Which solvable potential comes closest to the Cornell potential for bottom–charm mesons?

In the continuum in three dimensions, H = −0.4∇² + V(r), in GeV and GeV⁻¹, for a reduced mass of 1.25, with V(r) = −0.4/r + 0.2r. With n radial nodes, bound the levels (n = 0, ℓ = 3), (n = 1, ℓ = 2), (n = 2, ℓ = 1) and (n = 2, ℓ = 3) by pointwise comparison with solvable potentials. Errors, in brackets, are relative to the kinetic energy.

Bounds are rounded outwards (lower ones down, upper ones up). Errors and the gap come from the printed numbers.

Let U be V plus the centrifugal term. If U − W ≥ c everywhere, min–max puts each level above c plus W's level, and U − W ≤ c puts it below. Each c is proved in interval arithmetic, for rounded parameters. Only some of the forms tried are listed. On each side the last is the best, leaving aside any that barely improves on a simpler one. Errors are measured from the middle of the node count's interval.

For n = 0, ℓ = 3, U = −0.4/r + 0.2r + 4.8/r², and a validated node count gives 1.16936 < E < 1.16937, with a kinetic energy near 0.460.
- The Coulomb form, W = 0.4[s(s − 1)/r² − b/r], has the level 0.4[−b²/(2n + 2s)²]. With s = 4 and b = 8.39: W = 4.8/r² − 3.356/r and U − W ≥ 1.5377, tightest at r ≈ 3.9. Adding 0.4[−(8.39/8)²] ≈ −0.4400 gives E ≥ 1.097 (16%).
- The Pöschl–Teller form, W = 0.4[α²s(s − 1)/sinh²(αr) − α²b(b + 1) sech²(αr)], has the level 0.4[−α²(b − s − 2n)²] if b > s + 2n. With α = 0.14, s = 3.65 and b = 14.9: W = 0.0758324/sinh²(0.14r) − 1.8573744 sech²(0.14r) and U − W ≥ 2.15912, tightest at r ≈ 2.9 and 4.9. Adding 0.4[−(0.14·11.25)²] ≈ −0.99225 gives E ≥ 1.1668 (0.56%).
- From below, the search found no gain from moving s away from 4 in the Coulomb form.
- The oscillator form, W = 0.4[s(s − 1)/r² + b²r²], has the level 0.4[b(4n + 2s + 1)]. With s = 4 and b = 0.258: W = 4.8/r² + 0.0266256r² and U − W ≤ 0.2751, tightest at r ≈ 4.2. Adding 0.4[0.258·9] ≈ 0.9288 gives E ≤ 1.204 (7.5%).
- The trigonometric Rosen–Morse form, W = 0.4[s(s − 1)α²/sin²(αr) − bα cot(αr)], has the level 0.4[−b²/(2n + 2s)² + α²(n + s)²] inside a wall at π/α. With α = 0.25, s = 4.89 and b = 8.19: W = 0.4755525/sin²(0.25r) − 0.819 cot(0.25r) and U − W ≤ 0.85609, tightest at r ≈ 2.8 and 5.0. Adding 0.4[1.2225² − (8.19/9.78)²] ≈ 0.31729 gives E ≤ 1.1734 (0.88%).
- From above, the search found no gain from moving s away from 4 in the oscillator form.
The gap is 1.4%. This is how far the two best curves lie from U:
r | 2.1 | 3 | 4 | 5.2 | 6.4
probability inside r | 2% | 16% | 50% | 85% | 98%
Pöschl–Teller, below | 0.01201 | 0.00014 | 0.00093 | 0.00035 | 0.01237
trigonometric Rosen–Morse, above | 0.01717 | 0.00046 | 0.00183 | 0.00033 | 0.02129

For n = 1, ℓ = 2, U = −0.4/r + 0.2r + 2.4/r², and a validated node count gives 1.31118 < E < 1.31119, with a kinetic energy near 0.510.
- Coulomb, with s = 3 and b = 8.37: W = 2.4/r² − 3.348/r and U − W ≥ 1.5357, tightest at r ≈ 3.8. Adding 0.4[−(8.37/8)²] ≈ −0.4379 gives E ≥ 1.097 (42%).
- Pöschl–Teller, with α = 0.14, s = 2.66 and b = 15.5: W = 0.034618304/sinh²(0.14r) − 2.00508 sech²(0.14r) and U − W ≥ 2.22301, tightest at r ≈ 6.0. Adding 0.4[−(0.14·10.84)²] ≈ −0.92124 gives E ≥ 1.3017 (1.9%).
- Oscillator, with s = 3 and b = 0.238: W = 2.4/r² + 0.0226576r² and U − W ≤ 0.3547, tightest at r ≈ 4.8. Adding 0.4[0.238·11] ≈ 1.0472 gives E ≤ 1.402 (18%).
- Trigonometric Rosen–Morse, with α = 0.26, s = 3.85 and b = 7.23: W = 0.2966964/sin²(0.26r) − 0.75192 cot(0.26r) and U − W ≤ 0.9118, tightest at r ≈ 2.0 and 5.8. Adding 0.4[1.261² − (7.23/9.7)²] ≈ 0.4138 gives E ≤ 1.326 (2.9%).

For n = 2, ℓ = 1, U = −0.4/r + 0.2r + 0.8/r², and a validated node count gives 1.4493 < E < 1.4494, with a kinetic energy near 0.562.
- Coulomb, with s = 2 and b = 8.33: W = 0.8/r² − 3.332/r and U − W ≥ 1.5315, tightest at r ≈ 3.8. Adding 0.4[−(8.33/8)²] ≈ −0.4337 gives E ≥ 1.097 (63%).
- Pöschl–Teller, with α = 0.15, s = 1.66 and b = 14.6: W = 0.0098604/sinh²(0.15r) − 2.04984 sech²(0.15r) and U − W ≥ 2.1432, tightest at r ≈ 1.3 and 6.3. Adding 0.4[−(0.15·8.94)²] ≈ −0.7193 gives E ≥ 1.423 (4.7%).
- Oscillator, with s = 2 and b = 0.221: W = 0.8/r² + 0.0195364r² and U − W ≤ 0.4364, tightest at r ≈ 5.5. Adding 0.4[0.221·13] ≈ 1.1492 gives E ≤ 1.586 (24%).
- Trigonometric Rosen–Morse, with α = 0.27, s = 2.86 and b = 6.27: W = 0.155119536/sin²(0.27r) − 0.67716 cot(0.27r) and U − W ≤ 0.9708, tightest at r ≈ 1.5 and 6.5. Adding 0.4[1.3122² − (6.27/9.72)²] ≈ 0.5223 gives E ≤ 1.494 (7.9%).

For n = 2, ℓ = 3, U = −0.4/r + 0.2r + 4.8/r², and a validated node count gives 1.8090 < E < 1.8091, with a kinetic energy near 0.658.
- Coulomb, with s = 4 and b = 14: W = 4.8/r² − 5.6/r and U − W ≥ 2.0396, tightest at r ≈ 5.1. Adding 0.4[−(14/12)²] ≈ −0.5444 gives E ≥ 1.495 (48%).
- Pöschl–Teller, with α = 0.1, s = 3.57 and b = 25.7: W = 0.0366996/sinh²(0.1r) − 2.74476 sech²(0.1r) and U − W ≥ 3.1126, tightest at r ≈ 2.6 and 8.2. Adding 0.4[−(0.1·18.13)²] ≈ −1.3148 gives E ≥ 1.797 (1.8%).
- Oscillator, with s = 4 and b = 0.2: W = 4.8/r² + 0.016r² and U − W ≤ 0.5625, tightest at r ≈ 6.6. Adding 0.4[0.2·17] ≈ 1.3600 gives E ≤ 1.923 (17%).
- Trigonometric Rosen–Morse, with α = 0.2, s = 5.34 and b = 11.8: W = 0.3708096/sin²(0.2r) − 0.944 cot(0.2r) and U − W ≤ 1.227, tightest at r ≈ 7.8. Adding 0.4[1.468² − (11.8/14.68)²] ≈ 0.6036 gives E ≤ 1.831 (3.3%).

By these comparisons, the step from (n = 0, ℓ = 3) up to (n = 1, ℓ = 2) is between 0.128 and 0.160, which proves their order.